Exactly solvable pieces for the spin-2 Heisenberg model on the fluorite net

Spins 2 sit on the infinite fluorite net (eight- and four-coordinated sites). Its 3D cell has three sites (A, B1, B2), and B1(1,0,0) is B1 shifted by (1,0,0) cells. Each cell's eight bonds are equivalent, with J = 1: A–B1, A–B1(1,0,0), A–B1(0,1,0), A–B1(0,0,−1), A–B2, A–B2(0,1,0), A–B2(−1,1,0), A–B2(0,1,1).
H = Σ J Sᵢ·Sⱼ counts each bond once, with ħ = 1. Bound the ground-state energy per site, e.

Decimal bounds are rounded outwards (lower ones down, upper ones up). Gaps and percentages come from the printed numbers.

Let c be the mean of ⟨S·S⟩ over the bonds. There are 8/3 bonds per site, so e = (8/3)c. An operator inequality on a small piece, averaged over its symmetry copies, constrains c in any state. Minimizing e under such constraints gives a lower bound. A piece's sites are numbered as listed, and a sum of spins shares its letter with its quantum number.

Single bonds allow −6 ≤ c ≤ 4, so e ≥ −16, with the optimum c = −6.

Stars.
(a) On the eight-arm star {A, B1, B2, B1(1,0,0), B1(0,1,0), B1(0,0,−1), B2(0,1,0), B2(−1,1,0), B2(0,1,1)}, K = S₂+…+S₉ and T = S₁+K give S₁·K = (1/2)T(T+1) − (1/2)K(K+1) − 3, with minimum −34 at (K, T) = (16, 14) (next −32 at (15, 13), then −30 at (14, 12)). Its eight bonds give 8c ≥ −34, which the last optimum's −48 violates.
By (a), e = (1/3)(8c) ≥ −34/3, now at c = −17/4.

Complete multipartite pieces.
(b) On the square {A, A(1,0,0), B1(1,0,0), B2(0,1,0)} (opposite corners first), K = S₁+S₂, L = S₃+S₄ and T = K+L give K·L = (1/2)T(T+1) − (1/2)L(L+1) − (1/2)K(K+1), with minimum −20 at (K, L, T) = (4, 4, 0) (next −19 at (4, 4, 1)). Its four bonds give 4c ≥ −20, which the last optimum's −17 satisfies.
They gain nothing, as c = −17/4 still satisfies the one inequality kept for these pieces.

Trial states give upper bounds.
Put B1 and B2 down and A up in every cell. Then 8 of 8 bonds are antiparallel, so c = −4 and e ≤ −32/3 < −10.6666.
On each antiparallel bond, with i up and j down, now apply exp(−2iθ SˣᵢSʸⱼ), and write s = sin θ, u = cos θ. These gates commute, and a partner of spin S shortens a site's mean spin by u^(2S). Summing 2S over a site's partners gives m = 32 (A) and 16 (B1, B2). With g = uᵐ⁻¹, a gated bond's ⟨S·S⟩ is multiplied by gᵢgⱼ + s(gᵢ + gⱼ):
  c = −4u⁴⁶ − 4su¹⁵ − 4su³¹
At s = 0.04, c ≈ −4.16953 and e ≤ −11.1187.

Each row keeps the pieces above it, except in the last column. Gaps run from the exact fractions above to the −11.1187 of the gated state, relative to its magnitude.
pieces added | inequalities kept for these pieces (the strongest for each left side) | e ≥ | gap | e ≥ from these and single bonds
single bonds | 2 | −16.0000 | 44% | −16.0000
stars | 1 | −11.3334 | 1.9% | −11.3334
complete multipartite pieces | 1 | −11.3334 | 1.9% | −13.3334
The last column also rests on:
  for complete multipartite pieces, e = (2/3)(4c) ≥ −40/3

So −11.3334 ≤ e ≤ −11.1187.